Cutting a C₁₄H₁₄ non-Kekulé diradical with one hexagon into fragments: lower bounds in the Hubbard model

The molecule is C₁₄H₁₄, with the SMILES [CH2]C(=C)C=C1C=CC=CC1=CC([CH2])=C. Its 14 carbons, numbered in that order, have one π orbital each, and the 14 bonds are 1–2–3, 4–5–…–13, 2–4, 5–10 and 12–14. The Hamiltonian is H = −t Σ hᵢⱼ + U Σ nᵢ↑nᵢ↓, where hᵢⱼ = Σσ (c†ᵢσ cⱼσ + h.c.) hops along a bond. Here t = 1 and U = 8, so energies are in units of t.

We bound E₀, the lowest energy of this finite lattice model with 14 π electrons, using interacting pieces of at most six atoms.

Bounds are rounded outwards (lower ones down, upper ones up). Gaps and percentages come from the printed numbers.

From above, the best determinant found, which breaks spin symmetry with |n↑ − n↓| up to 0.97, gives −3.430 and a matrix-product state of bond dimension 200 gives E₀ ≤ −4.404, with a hopping energy of −8.35. For a lower bound, put xᵢ = nᵢ − 1 and qᵢ = xᵢ²/2. Since Σxᵢ = 0, the on-site terms equal 8Σqᵢ. If H is cut into pieces, E₀ is at least the sum of their lowest eigenvalues, each taken over all electron numbers N and spins S (Anderson's bound).

Start with the stars (an atom and its neighbours). A piece that lies inside a larger one is dropped. Each term is shared equally among those of the 10 pieces that contain it. Like pieces share a row.

piece | how many | N, S | energy ≥
−(h₁₂ + h₂₃) − (1/2)h₂₄ + 8(q₁ + q₃) + 4q₂ + (8/3)q₄ | 2 | 4, 1 | −1.00372
−(1/2)(h₂₄ + h₄₅) + 4q₂ + (8/3)q₄ + 2q₅ | 2 | 3, 1/2 | −0.48862
−(1/2)(h₄₅ + h₅₆ + h₅,₁₀) + (8/3)(q₄ + q₆) + 2(q₅ + q₁₀) | 2 | 4, 1 | −0.75453
−(1/2)(h₅₆ + h₆₇) + 2q₅ + (8/3)(q₆ + q₇) | 2 | 3, 1/2 | −0.52816
−(1/2)(h₆₇ + h₇₈) + (8/3)(q₆ + q₇ + q₈) | 2 | 3, 1/2 | −0.49876

So E₀ ≥ −2×1.00372 − 2×0.48862 − 2×0.75453 − 2×0.52816 − 2×0.49876 = −6.54758. The pieces' ground states disagree: ⟨h₄₅⟩ is 0.80 in {4, 5, 6, 10} but 1.10 in {2, 4, 5} (the symmetry-averaged trial state has 0.65), and ⟨q₅⟩ is 0.050 in {5, 6, 7} but 0.109 in {4, 5, 6, 10} (the trial state has 0.049). Moving a little of a term to the piece where it contributes the higher energy raises the sum.

The next table tunes the shares, then adds a free-electron piece that spans the whole graph (its minimum is −Σ|one-electron levels|), and then lets overlapping pieces trade terms Sᵢ·Sⱼ, xᵢxⱼ and longer hops that cancel in the sum. A linking piece is a bond that those rings miss, with its neighbours if that makes at most six.

pieces | how many | atoms in each | equal | tuned | free piece | trades | gap/hopping energy | seconds
bonds | 14 | 2 | −11.843 | −11.599 | −10.917 | −10.917 | 78% | 0.6
stars | 10 | 3–4 | −6.548 | −5.230 | −5.230 | −5.141 | 8.8% | 0.7
connected triples | 18 | 3 | −7.311 | −6.339 | −6.339 | −6.242 | 22% | 0.8
hexagons with linking pieces | 5 | 5–6 | −5.837 | −4.727 | −4.727 | −4.620 | 2.6% | 5.1
connected sets of four | 23 | 4 | −7.090 | −5.074 | −5.074 | −4.874 | 5.6% | 5.5
bonds with all their neighbours | 10 | 4–6 | −6.284 | −4.803 | −4.803 | −4.706 | 3.6% | 7.3

For the hexagons with linking pieces, the three steps remove 77%, 0% and 7% of the equal shares' gap.

Here is a whole certificate on the hexagons with linking pieces, with the shares from the column “trades” rounded. One piece is left with no terms. Copies are images under the symmetries of H. A piece's slack is its mean in the symmetry-averaged trial state less its bound.

piece | copies | N, S | energy ≥ | slack
−(h₁₂ + h₂₃) − 0.9h₂₄ − 0.64h₄₅ + 8(q₁ + q₃) + 7.95q₂ + 5.33q₄ + 0.18q₅ − 0.51x₂x₄ − 1.12x₂x₅ − 2.35x₄x₅ + 0.06S₂·S₄ + 0.14S₂·S₅ − 0.25S₄·S₅ | 2 | 5, 1/2 | −1.025 | 0.013
−0.1h₂₄ − 0.36h₄₅ − 0.38h₅₆ − 0.51h₅,₁₀ + 0.05q₂ + 2.67q₄ + 7.66q₅ + 0.31q₆ + 0.15q₁₀ + 0.51x₂x₄ + 1.12x₂x₅ + 2.35x₄x₅ + 0.96x₅x₆ + 0.02x₅x₁₀ − 0.3x₆x₁₀ − 0.06S₂·S₄ − 0.14S₂·S₅ + 0.25S₄·S₅ + 0.17S₅·S₆ + 0.05S₅·S₁₀ + 0.15S₆·S₁₀ | 2 | 5, 1/2 | −0.612 | 0.082
−0.62(h₅₆ + h₉,₁₀) + 0.02h₅,₁₀ − (h₆₇ + h₇₈ + h₈₉) + 0.01(q₅ + q₁₀) + 7.69(q₆ + q₉) + 8(q₇ + q₈) − 0.96(x₅x₆ + x₉x₁₀) + 0.3(x₅x₉ + x₆x₁₀) − 0.04x₅x₁₀ − 0.17(S₅·S₆ + S₉·S₁₀) − 0.15(S₅·S₉ + S₆·S₁₀) − 0.1S₅·S₁₀ | 1 | 6, 1 | −1.358 | 0.039

So E₀ ≥ −2×1.025 − 2×0.612 − 1.358 = −4.632. The slacks of all copies add up to 0.229, which is this certificate's gap up to rounding, and 72% of that lies in the piece on {2, 4, 5, 6, 10} and its image. The best entry in the table of all the cuts gives −4.620 ≤ E₀ ≤ −4.404.